Ising ring of four spins with a uniform cavity mode

With Pauli matrices X, Y, Z, and no cut-off on the quanta, whose energy is the unit,
H = h + a†a + gV(a + a†), g = 0.4,
h = Z₁ + Z₂ + Z₃ + Z₄ + Z₁Z₂ + Z₁Z₄ + Z₂Z₃ + Z₃Z₄,
V = X₁ + X₂ + X₃ + X₄.
Enclose the lowest energy E.

Bounds, which may include a small safety margin, are rounded outwards (lower ones down, upper ones up). Gaps come from the printed numbers.

h has the lowest level −4.000. With |A|² = A†A, dropping |a + gV|² leaves h − 0.16V² ≥ −4.981, where
V² = 4 + 2(X₁X₂ + X₁X₃ + X₁X₄ + X₂X₃ + X₂X₄ + X₃X₄).
The bound ignores the commutators
C = [h, V] = 2i(Y₁ + Y₂ + Y₃ + Y₄) + 2i(Y₁Z₂ + Z₁Y₂ + Y₁Z₄ + Z₁Y₄ + Y₂Z₃ + Z₂Y₃ + Y₃Z₄ + Z₃Y₄),
D = [V, C] = −4(Z₁ + Z₂ + Z₃ + Z₄) + 8(Y₁Y₂ − Z₁Z₂ + Y₁Y₄ − Z₁Z₄ + Y₂Y₃ − Z₂Z₃ + Y₃Y₄ − Z₃Z₄),
C†C = 48 + 16(Z₁ + Z₂ + Z₃ + Z₄) + 8(X₁X₂ + Y₁Y₂ + X₁X₄ + Y₁Y₄ + X₂X₃ + Y₂Y₃ + X₃X₄ + Y₃Y₄) + 24(Y₁Y₃ + Y₂Y₄) + 16(Z₁Z₃ + Z₂Z₄) + 8(Y₁Y₂Z₃ + Z₁Y₂Y₃ + Y₁Y₂Z₄ + Y₁Z₂Y₄ + Y₁Z₃Y₄ + Z₁Y₃Y₄ + Y₂Y₃Z₄ + Z₂Y₃Y₄) + 16(Y₁Z₂Y₃ + Z₁Y₂Y₄ + Y₁Y₃Z₄ + Y₂Z₃Y₄) + 8(Y₁Y₂Z₃Z₄ + Y₁Z₂Z₃Y₄ + Z₁Y₂Y₃Z₄ + Z₁Z₂Y₃Y₄) + 16(Y₁Z₂Y₃Z₄ + Z₁Y₂Z₃Y₄).

Eigenstates have ⟨[H, Va]⟩ = ⟨(C − V)a − gV²⟩ = 0. Adding cg times this and its adjoint turns the square into |a + g(1 − c)V − gcC|², and leaves h − g²[(1 + c²)V² − c(1 − c)D + c²C†C]. Its lowest level, a lower bound on E for any c, is at least −4.725 at c = 0.05, −4.568 at 0.1, −4.512 at 0.15, −4.565 at 0.2 and −4.741 at 0.25 (near the best of eleven values tried, 8 ms in all). For c = 0.15 the operator is
h − 0.1636V² + 0.0204D − 0.0036C†C = −0.8272 + 0.8608(Z₁ + Z₂ + Z₃ + Z₄) − 0.356(X₁X₂ + X₁X₄ + X₂X₃ + X₃X₄) + 0.1344(Y₁Y₂ + Y₁Y₄ + Y₂Y₃ + Y₃Y₄) + 0.8368(Z₁Z₂ + Z₁Z₄ + Z₂Z₃ + Z₃Z₄) − 0.3272(X₁X₃ + X₂X₄) − 0.0864(Y₁Y₃ + Y₂Y₄) − 0.0576(Z₁Z₃ + Z₂Z₄) − 0.0288(Y₁Y₂Z₃ + Z₁Y₂Y₃ + Y₁Y₂Z₄ + Y₁Z₂Y₄ + Y₁Z₃Y₄ + Z₁Y₃Y₄ + Y₂Y₃Z₄ + Z₂Y₃Y₄) − 0.0576(Y₁Z₂Y₃ + Z₁Y₂Y₄ + Y₁Y₃Z₄ + Y₂Z₃Y₄) − 0.0288(Y₁Y₂Z₃Z₄ + Y₁Z₂Z₃Y₄ + Z₁Y₂Y₃Z₄ + Z₁Z₂Y₃Y₄) − 0.0576(Y₁Z₂Y₃Z₄ + Z₁Y₂Z₃Y₄).

The adiabatic bound works with the coordinate q = (a + a†)/2 instead. The zero-point energy of an oscillator of frequency κ gives a†a ≥ (1 − κ²)q² − (1 − κ)/2, and what is left can be minimized at each q. The lowest level of h + 0.8qV is concave in q, so it lies above its chords, and its slope is at most 3.2 in size. At q = 0, ±0.25, …, ±2 it is at least −4.001, −4.055, −4.229, −4.54, −4.986, −5.536, −6.154, −6.817, −7.509. With κ = 0.2 the worst piece is −2.786 − 2.2q + 0.96q² − 0.4, at q ≈ 1.146, so E ≥ −4.447. A finer and wider grid gives −4.437 at κ = 0.2, and a coherent state at q = 0 gives E ≤ −3.999.

Ritz gives −4.163 with 1 quantum, −4.228 with 2, −4.280 with 4 and −4.292583 with 8. From below, E ≥ x if every 16×16 pivot Fₙ = h + n − x − (n + 1)g²VFₙ₊₁⁻¹V is positive, where a completed square shows Fₙ ≥ n/2 for large n. With that and Ritz at 23 quanta, E is in [−4.2926798, −4.2926797] (40 ms). Relative to the shift from h's level (≈ 0.293) the gaps are 235% (square), 75% (commutator) and 49% (adiabatic).

uncertified means | h | V² | D | C†C
lowest level at c = 0 | −3.61 | 8.55 | 38.49 | 74.49
at c = 0.15 | −3.62 | 8.36 | 37.08 | 76.80
Ritz state, with ⟨a†a⟩ ≈ 0.45 | −3.45 | 7.55 | 31.42 | 77.88

As g varies, with the lower bounds on the left:
g | square | commutator (c) | adiabatic (κ) | E | coherent state
0.1 | −4.042 | −4.019 (0.15) | −4.021 (0.96) | [−4.010, −4.009] | −3.999
0.2 | −4.179 | −4.081 (0.15) | −4.076 (0.85) | [−4.043, −4.042] | −3.999
0.3 | −4.460 | −4.216 (0.15) | −4.176 (0.65) | [−4.113, −4.112] | −3.999
0.4 | −4.981 | −4.512 (0.15) | −4.437 (0.2) | [−4.293, −4.292] | −3.999
0.6 | −7.203 | −6.672 (0.1) | −6.992 (0.05) | [−6.526, −6.525] | −6.502
0.8 | −11.166 | −10.783 (0.05) | −11.212 (0.05) | [−10.720, −10.719] | −10.711